Consistent marginals for the spin-(½, 1) XYZ chain

Each cell n ∈ ℤ has spins aₙ and bₙ of lengths ½ and 1 (ħ = 1), and

H = Σₙ [−aˣₙbˣₙ − bˣₙaˣₙ₊₁ − 0.75 (aʸₙbʸₙ + bʸₙaʸₙ₊₁) − 0.2 (aᶻₙbᶻₙ + bᶻₙaᶻₙ₊₁)].

Bound the ground-state energy per cell, e, by requiring a cluster's density matrix to look translation invariant.

Gaps and percentages come from the printed, rounded numbers, unless stated otherwise.

On the consecutive sites a₁, b₁, a₂, b₂ (written a₁…b₂), sharing each term equally among its copies gives

K = −(1/2) (aˣ₁bˣ₁ + aˣ₂bˣ₂) − bˣ₁aˣ₂ − (3/8) (aʸ₁bʸ₁ + aʸ₂bʸ₂) − (3/4) bʸ₁aʸ₂ − (1/10) (aᶻ₁bᶻ₁ + aᶻ₂bᶻ₂) − (1/5) bᶻ₁aᶻ₂,

whose translates add up to H. The sectors of K begin at −1.057 for even parity of the number of steps down from all spins up and −1.071571 for odd. So e ≥ −1.07158 (bounds are verified and rounded outwards). Averaged over translations, the true state has the same reduced density matrix (marginal) on a₁b₁ and a₂b₂, and minimizing ⟨K⟩ under that condition raises the bound to −1.06199. To see what matters, each row below requires one more operator to have the same mean on all its copies in the cluster. Each was picked for its gain and simplicity, from up to 13 tried at that step.

operator | copies' means in the previous optimal density matrix | e ≥ | part of the full gain so far | lost if only this row is dropped (from unrounded values)
(bˣₙ)² | 0.915, 0.965 | −1.06555 | 63% | 11%
aˣₙbˣₙ | 0.450, 0.421 | −1.06230 | 97% | 37%
aʸₙbʸₙ | 0.158, 0.152 | −1.06199 | 100% | 3%

The multipliers of these conditions add terms that cancel between translates. Rounded, they give the certificate

K′ = −0.1 aˣ₁bˣ₁ − 0.9 aˣ₂bˣ₂ − bˣ₁aˣ₂ − 0.3 aʸ₁bʸ₁ − 0.45 aʸ₂bʸ₂ − 0.75 bʸ₁aʸ₂ − 0.1 aᶻ₁bᶻ₁ − 0.1 aᶻ₂bᶻ₂ − 0.2 bᶻ₁aᶻ₂ − 0.2 (bˣ₁)² + 0.2 (bˣ₂)².

The sectors of K′ begin at −1.046 for even parity and −1.06229 for odd. So e ≥ −1.06229. The last row's −1.06199 uses the multipliers before rounding, in a separate certificate.

On b₁…b₃, equal shares give −1.05523, and equal marginals on b₁a₂b₂ and b₂a₃b₃ give −1.04926.

operator | copies' means in the previous optimal density matrix | e ≥ | part of the full gain so far | lost if only this row is dropped (from unrounded values)
bᶻₙaᶻₙ₊₁(bᶻₙ₊₁)² | −0.037, −0.007 | −1.05399 | 21% | 2%
bˣₙaˣₙ₊₁ | 0.463, 0.449 | −1.05314 | 35% | 10%
aˣₙbˣₙ | 0.450, 0.464 | −1.05187 | 56% | 35%
(bᶻₙ)² | 0.423, 0.475, 0.429 | −1.05030 | 83% | 6%
bˣₙaˣₙ₊₁(bᶻₙ₊₁)² | 0.205, 0.201 | −1.05006 | 87% | 0.2%
(bˣₙ)²aˣₙ₊₁bˣₙ₊₁ | 0.456, 0.453 | −1.04985 | 90% | 5%
aʸₙbʸₙ | 0.111, 0.115 | −1.04977 | 91% | 1%

Rounded, the multipliers of these conditions give

K″ = −0.9 aˣ₂bˣ₂ − 0.1 aˣ₃bˣ₃ − 0.34 bˣ₁aˣ₂ − 0.66 bˣ₂aˣ₃ − 0.42 aʸ₂bʸ₂ − 0.33 aʸ₃bʸ₃ − 0.375 bʸ₁aʸ₂ − 0.375 bʸ₂aʸ₃ − 0.1 aᶻ₂bᶻ₂ − 0.1 aᶻ₃bᶻ₃ − 0.1 bᶻ₁aᶻ₂ − 0.1 bᶻ₂aᶻ₃ + 0.04 bᶻ₁aᶻ₂(bᶻ₂)² − 0.04 bᶻ₂aᶻ₃(bᶻ₃)² − 0.02 (bᶻ₁)² + 0.02 (bᶻ₂)² + 0.04 bˣ₁aˣ₂(bᶻ₂)² − 0.04 bˣ₂aˣ₃(bᶻ₃)² + 0.22 (bˣ₁)²aˣ₂bˣ₂ − 0.22 (bˣ₂)²aˣ₃bˣ₃.

The sectors of K″ begin at −1.049801 for even parity and −1.049561 for odd. So e ≥ −1.04981. The last row's −1.04977 uses the multipliers before rounding, and the full −1.04926 uses all the conditions, in separate certificates.

Matrix-product states of bond dimension χ give e ≤ −1.0441 (χ = 2) and −1.0445 (χ = 4 to 32). The best product state found has −1.0000, so the correlation energy is about 0.0445. The table's three lower bounds impose no condition, equal means for the terms of H, and equal marginals. The gap from the third to −1.0445 is given relative to the correlation energy.

best cluster tried of each length | states | no condition | terms of H | marginals | gap | time
b₁a₂b₂ | 18 | −1.066 | −1.066 | −1.066 | 48% | 0.02 s
a₁…b₂ | 36 | −1.07158 | −1.063 | −1.06199 | 39% | 0.04 s
b₁…b₃ | 108 | −1.05523 | −1.05071 | −1.04926 | 11% | 0.08 s
a₁…b₃ | 216 | −1.057 | −1.0472 | −1.0461 | 3.6% | 0.4 s
a₁…a₄ | 432 | −1.064 | −1.04631 | −1.0459 | 3.1% | 3 s

Hence −1.0459 ≤ e ≤ −1.0445. The lower bound comes from the marginals on a₁…a₄, by a separate certificate that is not printed. On a₁…a₄, operators outside H close 23% of the gap left at −1.04631.

uncertified mean | optimum on 4 spins | on 7 | trial state
aˣₙbˣₙ | 0.437 | 0.463 | 0.469
bˣₙaˣₙ₊₁ | 0.437 | 0.463 | 0.469
aʸₙbʸₙ | 0.151 | 0.100 | 0.091
bʸₙaʸₙ₊₁ | 0.151 | 0.100 | 0.091
aᶻₙbᶻₙ | −0.094 | −0.075 | −0.072
bᶻₙaᶻₙ₊₁ | −0.094 | −0.075 | −0.072
(bˣₙ)² | 0.933 | 0.963 | 0.969

The optimum has entropy under 0.01 bits on a₁…b₂ but 1.31 on a₁b₁, a drop that no translation-invariant state can have. On a₁…a₄ the drop is 0.72 bits.

With coefficient g on O = aᶻₙbᶻₙ + bᶻₙaᶻₙ₊₁, equal marginals within a₁…b₃ and freshly optimized trial states with χ ≤ 16 give:

g | e ≥ | e ≤ | product state | gap | ⟨O⟩ at the optimum | in the trial state
−0.1 | −1.0622 | −1.0600 | −1.0000 | 3.7% | −0.170 | −0.164
−0.2 | −1.0461 | −1.0445 | −1.0000 | 3.6% | −0.150 | −0.145
−0.3 | −1.03211 | −1.03111 | −1.00000 | 3.2% | −0.129 | −0.125
−0.4 | −1.02035 | −1.01973 | −1.00000 | 3.1% | −0.106 | −0.103
−0.6 | −1.00427 | −1.00409 | −1.00000 | 4.4% | −0.053 | −0.052